Classical Heisenberg spins on the Shastry–Sutherland lattice, with J₁, J₂, J₃, J₅ and J₇

The infinite Shastry–Sutherland lattice has sites (1,−2), (−2,−1), (2,1), (−1,2), repeated with periods (6,0) and (0,6), with metric R² = x² + y². Each site has a classical unit vector S in three dimensions, and H = Σ J Sᵢ·Sⱼ, counting each pair once, with couplings labelled by symmetry class.

class | R² | example | pairs per site
1 | 8 | (4,−1) to (2,1) | 1/2
2 | 10 | (2,1) to (−1,2) | 2
3 | 20 | (−2,−1) to (2,1) | 1
5 | 34 | (1,−2) to (−4,1) | 2
7 | 58 | (−5,−2) to (2,1) | 2

Bound the ground-state energy per site, E₀, for (J₁, J₂, J₃, J₅, J₇) = (−20, −15, 6, −11, −4), (−6, −4, 3, 2, 1), (10, 3, 4, 1, 3) and (5, 2, −2, 1, −1).

Decimal bounds are rounded outwards (lower ones down, upper ones up). The field that saturates the spins is rounded up, and gaps come from the printed bounds.

The Luttinger–Tisza method relaxes |S| = 1 on every site to ⟨|S|²⟩ = 1 on average. The energy is then a quadratic form in Fourier modes, so E₀ ≥ min λ(k), where λ is the lowest eigenvalue of Λ = ½ Σ J e^(ik·r), summed over the separations r from one sublattice to another. Here k·r = ux + vy, and the sublattices are those of (2,1), (1,−2), (−1,2) and (−2,−1). The nonzero upper entries are
Λ₁₂ = Λ₃₄ = (1/2)J₂(e^(i(−u+3v)) + e^(i(−u−3v))) + (1/2)J₅(e^(i(5u+3v)) + e^(i(5u−3v))) + (1/2)J₇(e^(i(−7u+3v)) + e^(i(−7u−3v)))
Λ₁₃ = Λ₂₄ = (1/2)J₂(e^(i(3u+v)) + e^(i(−3u+v))) + (1/2)J₅(e^(i(3u−5v)) + e^(i(−3u−5v))) + (1/2)J₇(e^(i(3u+7v)) + e^(i(−3u+7v)))
Λ₁₄ = (1/2)J₁ e^(i(2u−2v)) + (1/2)J₃(e^(i(2u+4v)) + e^(i(−4u−2v)))
Λ₂₃ = (1/2)J₁ e^(i(−2u−2v)) + (1/2)J₃(e^(i(4u−2v)) + e^(i(−2u+4v)))

Symmetric points of the zone, with some exact eigenvalues, are:
k₁ = (0°, 0°): (J₁ − 4J₂ + 2J₃ − 4J₅ − 4J₇)/2, (−J₁ − 2J₃)/2 (×2), (J₁ + 4J₂ + 2J₃ + 4J₅ + 4J₇)/2
k₂ = (30°, 0°)
k₃ = (30°, 30°): (J₁ − 2J₃)/2 (×2), (2J₃ − J₁)/2 (×2)

For (−20, −15, 6, −11, −4), in terms of each class's mean C = ⟨Sᵢ·Sⱼ⟩, the energy per site is E = −10C₁ − 30C₂ + 6C₃ − 22C₅ − 8C₇ ≥ −76. A squared sum of the spins a, b, c, … of a cluster is never negative, and averaging it over the cluster's symmetry images constrains these means. Brackets give the classes of its pairs. Elaborate squares can do better than simple ones, but are listed only where they match the best bound from λ.
On the triangle a (−2,−1), b (2,1), c (1,4) [bc in class 2; ab in 3; ac in 5], ⟨|a + b − 2c|²⟩ = 6 − 4C₂ + 2C₃ − 4C₅, so L₁ = 3 − 2C₂ + C₃ − 2C₅ ≥ 0. So E + 64 = 6L₁ + 10(1 − C₁) + 18(1 − C₂) + 10(1 − C₅) + 8(1 − C₇) ≥ 0.
In floating point, λ = −64, −10, −16 at the symmetric points. The least found is −64, at k₁.
Collinear spins at azimuth k·r + φ on the site at r (one φ for each sublattice), with k = (0°, 0°), φ = (0°, 0°, 0°, 0°), all at polar angle 90° (as whenever none is given), have C = (1, 1, 1, 1, 1) and E = −64. So E₀ = −64. Relative to the size of the upper bound, the gaps were 19% (bonds) and 0 (squares).

For (−6, −4, 3, 2, 1), E = −3C₁ − 8C₂ + 3C₃ + 4C₅ + 2C₇ ≥ −20.
On the triangle a (−2,−1), b (5,2), c (1,4) [bc in 3; ac in 5; ab in 7], L₂ = ⟨|a + b + c|²⟩ = 3 + 2C₃ + 2C₅ + 2C₇ ≥ 0.
On (4,−1), (2,1), (−1,2) [ab in 1; bc in 2; ac in 5], L₃ = ⟨|a − b + c|²⟩ = 3 − 2C₁ − 2C₂ + 2C₅ ≥ 0.
On the square a (1,−2), b (−2,−1), c (2,1), d (−1,2) [ab, ac, bd, cd in 2; ad, bc in 3], ⟨|b + c − a − d|²⟩ = 4 − 8C₂ + 4C₃, so L₄ = 1 − 2C₂ + C₃ ≥ 0.
On a (1,−2), b (2,1), c (5,2), d (−2,5) [ab, bc in 2; ac, bd in a further class 4, with R² = 32; ad, cd in 7], ⟨|a − b + c + d|²⟩ = 4 − 4C₂ + 4C₇, so L₅ = 1 − C₂ + C₇ ≥ 0. So E + 9 = (1/2)L₂ + (3/2)L₃ + 2L₄ + L₅ ≥ 0.
Here λ = −2, −7.6158, −6 at the symmetric points. The least found is −7.6177, at k = (29.7°, 0°). A grid of N steps along each reciprocal period misses at most B(2π/N)²/8, where B sums bounds on Λ's second derivatives in those phases. With B = 104/9, the grids N = 8, 64, 8192 (refined only where needed, in interval arithmetic) have the least λ = −7.6158, −7.6158, −7.61769, and so prove E₀ ≥ −8.51, −7.630, −7.6177.
Coplanar spins with k = (0°, 29.7°), φ = (0°, 0°, −6.7°, −6.7°) have C = (0.405142, 0.468106, 0.014459, −0.446035, −0.458308) and E ≤ −7.6176. So −7.6177 ≤ E₀ ≤ −7.6176. The gaps were 163% (bonds), 18% (squares) and 0.0013% (Luttinger–Tisza, all from the grid and rounding). The lower bound used only ⟨|S|²⟩ = 1, so it holds for every mode. The uniform mode has eigenvalue −2, so at magnetization M, E ≥ −7.6177 + 5.6177M², and a field h ≥ 11.24, which adds −hM, saturates the spins.

For (10, 3, 4, 1, 3), E = 5C₁ + 6C₂ + 4C₃ + 2C₅ + 6C₇ ≥ −23.
On (−2,−1), (2,1), (5,2) [bc in 2; ab in 3; ac in 7], L₆ = ⟨|a + b + c|²⟩ = 3 + 2C₂ + 2C₃ + 2C₇ ≥ 0.
On a (4,−1), b (2,1), c (−1,2), d (1,4) [ab, cd in 1; bc, bd in 2; ac, ad in 5], ⟨|a + b + c + d|²⟩ = 4 + 4C₁ + 4C₂ + 4C₅, so L₇ = 1 + C₁ + C₂ + C₅ ≥ 0. So E + 13 = 2L₆ + 2L₇ + 3(1 + C₁) + 2(1 + C₇) ≥ 0.
Here λ = −9, −5.0990, −1 at the symmetric points. The least found is −11.4599, at k = (13.8°, 0°). With B = 149/9, the grids N = 8, 64, 8192 have the least λ = −11.4273, −11.4587, −11.459897, and so prove E₀ ≥ −12.8, −11.479, −11.4599.
Coplanar spins with k = (13.8°, 0°), φ = (0°, −44.6°, 180°, 135.4°) have C = (−0.95630, −0.11306, −0.39305, 0.08029, −0.76472) and E ≤ −11.4598. So −11.4599 ≤ E₀ ≤ −11.4598. The gaps were 101% (bonds), 13% (squares) and 0.00087% (Luttinger–Tisza, all from the grid and rounding).

For (5, 2, −2, 1, −1), E = (5/2)C₁ + 4C₂ − 2C₃ + 2C₅ − 2C₇ ≥ −25/2.
On a (1,−2), b (4,−1), c (2,1), d (8,1), e (1,4) [bc in 1; ab, ac, ce in 2; bd in 3; be in 5; ae, cd in a further class 6, with R² = 36; ad, de in 7], ⟨|a + 2b + c − d + e|²⟩ = 8 + 4C₁ + 8C₂ − 4C₃ + 4C₅ − 4C₇, so L₈ = 2 + C₁ + 2C₂ − C₃ + C₅ − C₇ ≥ 0. So E + 9/2 = 2L₈ + (1/2)(1 + C₁) ≥ 0.
Here λ = −7/2, −3.2016, −9/2 at the symmetric points. The least found is −9/2, at k₃.
Coplanar spins with k = (30°, 30°), φ = (0°, 180°, 120°, 180°) have C = (−1, 0, 1, 0, 0) and E = −9/2. So E₀ = −9/2. The gaps were 178% (bonds) and 0 (squares).